Three-index conditions on a few orbitals: methyl nitrite (CH₃ONO) with its C–O1–N–O2 dihedral at 30°, (8e, 7o)

The model geometry is Cs, with these bond lengths in Å: C–O1 1.42; N–O1 1.33; N–O2 1.20; C–H1 1.09; C–H2, C–H3 1.09. Angles: N–O1–C 119°, O2–N–O1 117°, H1–C–O1 106°, H2–C–O1 110°. Dihedrals: H2–C–O1–N −60°, O2–N–O1–C 0°, N–O1–C–H1 180°. From there the two halves turn rigidly about N–O1, until the dihedral C–O1–N–O2 is 30°. H is the Coulomb Hamiltonian of 8 electrons in the 7 natural orbitals of a singlet CASSCF/cc-pVDZ solution, with 12 inner orbitals kept full. This finite model is defined by its integrals in double precision, and its lower bounds say nothing about the continuum.

Orbitals (main atomic weights):
1: π(N–O1); O1 2p 73%, N 2p 12%
2: σ(C–H2); H2 1s 40%, C 2p 39%
3: σ(N–O1); O1 2p 54%, N 2p 37%
4: π(N–O2); O2 2p 63%, N 2p 30%
5: π*(N–O); N 2p 54%, O2 2p 36%
6: σ*(N–O1); N 2p 41%, O1 2p 31%
7: σ*(C–H2); H2 1s 54%, C 2p 29%

The determinant Φ with occupations |2222000⟩ lies at −243.6759 hartree. E is H's lowest singlet eigenvalue, in millihartree (mEh) from there, and −E will be called the correlation energy. On which orbitals must T1 and T2′ be imposed to mend the DQG lower bound?

Energy bounds are rounded outwards (lower ones down, upper ones up). The gaps and percentages that follow come from the printed numbers.

⟨H⟩ is linear in the one- and two-electron density matrices (the moments), so its minimum under conditions that every state obeys is a lower bound, here certified in interval arithmetic. The minimizing moments are called the optimum. With annihilators a, occupations n = a†a and their total N, ⟨B†B⟩ ≥ 0 for any linear combination B of monomials aa (D), a†a† (Q) or a†a (G). For aaa (T1) or a†aa (T2), the three-electron terms cancel in ⟨B†B + BB†⟩ ≥ 0. T2′ is ⟨B†B + CC†⟩ ≥ 0, where C is of type a†aa and B adds single annihilators to it. The moments are spin-invariant, and obey the sum rules ⟨X(N − 8)⟩ = ⟨XS_z⟩ = 0 for X = 1 or a†a.

Full CI (490 singlet functions) gives a state Ψ with the leading weights |2222000⟩ 0.925, |2220200⟩ 0.043, |2202020⟩ 0.010, |1212110⟩ 0.0075, |2022002⟩ 0.0070, |2112110⟩ 0.0012 and occupations 1.987, 1.982, 1.967, 1.911, 0.102, 0.033, 0.018. Ψ proves E ≤ −100.8673 and is numerically exact, so a lower bound's gap to that is its own slack. DQG gives E ≥ −103.73 in 0.6 s, a gap of 2.8627 mEh, or 2.8% of the correlation energy.

Restricted to k orbitals, T1 and T2′ are matrices with one row for each operator, or k(2k² − k + 1) spin-adapted rows. The DQG optimum, with (uncertified) occupations 1.985, 1.981, 1.965, 1.908, 0.107, 0.036, 0.019, violates them by over 10⁻⁵ on 8 of the 21 pairs, 30 of the 35 triples and 35 of the 35 quadruples of orbitals. An eigenvalue is the least value of a condition's mean square over B with coefficients of norm 1. Each line below adds the conditions on one of the most violated sets to DQG, or on all sets of a size at once, as separate matrices.
orbitals | rows | lowest eigenvalue | E ≥ | DQG gap closed
{6,7} | 14 | −0.0020 | −103.73 | 0%
{3,7} | 14 | −0.00056 | −103.73 | 0%
{1,2,7} | 48 | −0.0026 | −103.66 | 2.4%
{3,6,7} | 48 | −0.0022 | −103.73 | 0%
{5,6,7} | 48 | −0.0021 | −103.72 | 0.3%
{3,4,5,6} | 116 | −0.0034 | −103.24 | 17%
{1,2,3,7} | 116 | −0.0030 | −103.56 | 5.9%
{1,2,5,7} | 116 | −0.0029 | −103.28 | 16%
{1,2,6,7} | 116 | −0.0028 | −103.51 | 7.7%
all pairs | 294 | – | −103.70 | 1.0%
all triples | 1680 | – | −103.41 | 11%
all quadruples | 4060 | – | −102.535 | 42%

Now grow the best of those quadruples, 3 [σ(N–O1)], 4 [π(N–O2)], 5 [π*(N–O)] and 6 [σ*(N–O1)], by adding each time the orbital that exposes the lowest eigenvalue. The DQG optimum violates T1 on the set. For B = a₆↑a₅↑a₃↑ (braces are anticommutators), {B†, B} = n₃↑n₅↑n₆↑ + (1−n₃↑)(1−n₅↑)(1−n₆↑) = 1 − n₃↑ − n₅↑ − n₆↑ + n₃↑n₅↑ + n₃↑n₆↑ + n₅↑n₆↑ has the rounded mean 0.0000 in Ψ, but −0.0011 in that optimum.
The DQG optimum violates T2′ on the set. For B = a†₄↑a₆↑a₃↑, {B†, B} = n₃↑(1−n₄↑)n₆↑ + (1−n₃↑)n₄↑(1−n₆↑) = n₄↑ − n₃↑n₄↑ + n₃↑n₆↑ − n₄↑n₆↑ has the mean 0.0005 in Ψ, but −0.0009 in that optimum. With 116 rows on {3,4,5,6} (0.6 s), E ≥ −103.24: 17% of the DQG gap is closed.

Adding orbital 1, 2 or 7 would expose an eigenvalue of −0.0016, −0.0020 or −0.0023, so 7 [σ*(C–H2)] is next. The previous optimum violates T1 on the enlarged set. For B = a₇↓a₆↑a₃↑, {B†, B} = n₃↑n₆↑n₇↓ + (1−n₃↑)(1−n₆↑)(1−n₇↓) = 1 − n₃↑ − n₆↑ − n₇↓ + n₃↑n₆↑ + n₃↑n₇↓ + n₆↑n₇↓ has the mean 0.0004 in Ψ, but −0.0003 in that optimum.
The previous optimum violates T2′ on the enlarged set. For B = a†₇↓a₇↑a₅↑, {B†, B} = n₅↑n₇↑(1−n₇↓) + (1−n₅↑)(1−n₇↑)n₇↓ = n₇↓ + n₅↑n₇↑ − n₅↑n₇↓ − n₇↑n₇↓ has the mean 0.0002 in Ψ, but −0.0003 in that optimum. With 230 rows on {3,4,5,6,7} (1.0 s), E ≥ −103.17: 20% of the DQG gap is closed.

Adding orbital 1 or 2 would expose an eigenvalue of −0.0025 or −0.0029, so 2 [σ(C–H2)] is next. The previous optimum violates T1 on the enlarged set. Take B₁ = a₇↑a₆↑a₄↑ and B₂ = a₇↑a₄↑a₂↑.
rounded mean of | Ψ | optimum
{B₁†, B₁} = n₄↑n₆↑n₇↑ + (1−n₄↑)(1−n₆↑)(1−n₇↑) = 1 − n₄↑ − n₆↑ − n₇↑ + n₄↑n₆↑ + n₄↑n₇↑ + n₆↑n₇↑ | 0.0435 | 0.0453
{B₂†, B₂} = n₂↑n₄↑n₇↑ + (1−n₂↑)(1−n₄↑)(1−n₇↑) | 0.0007 | −0.0001
{B₁†, B₂} = −[n₄↑n₇↑ − (1−n₄↑)(1−n₇↑)]a†₆↑a₂↑ = (1 − n₄↑ − n₇↑)a†₆↑a₂↑ | 0.0001 | 0.0041
The last column's −0.0001 for B₂ is already impossible, and the cross term makes it worse. For B = B₁ − 7B₂, ⟨B†B + BB†⟩ = 0.0453 − 49×0.0001 − 14×0.0041 = −0.0170, against 0.0764 in Ψ.
The previous optimum violates T2′ on the enlarged set. For B = a†₅↓a₇↑a₂↑, {B†, B} = n₂↑(1−n₅↓)n₇↑ + (1−n₂↑)n₅↓(1−n₇↑) = n₅↓ − n₂↑n₅↓ + n₂↑n₇↑ − n₅↓n₇↑ has the mean 0.0009 in Ψ, but −0.0004 in that optimum. With 402 rows on {2,3,4,5,6,7} (2.6 s), E ≥ −102.90: 29% of the DQG gap is closed.

Orbital 1 [π(N–O1)] comes last. With 644 rows on {1,2,3,4,5,6,7} (8.8 s), E ≥ −100.9877: 96% of the DQG gap is closed, and 0.1204 mEh (0.12% of the correlation energy) is left.

Leaving one orbital out loses part of the full gain, from DQG to T1 and T2′ on all orbitals:
orbital | occupation in Ψ | E ≥ | share of the full gain lost
1 [π(N–O1)] | 1.987 | −102.90 | 70%
2 [σ(C–H2)] | 1.982 | −102.713 | 63%
3 [σ(N–O1)] | 1.967 | −102.517 | 56%
4 [π(N–O2)] | 1.911 | −102.500 | 55%
5 [π*(N–O)] | 0.102 | −102.565 | 58%
6 [σ*(N–O1)] | 0.033 | −102.587 | 58%
7 [σ*(C–H2)] | 0.018 | −101.819 | 30%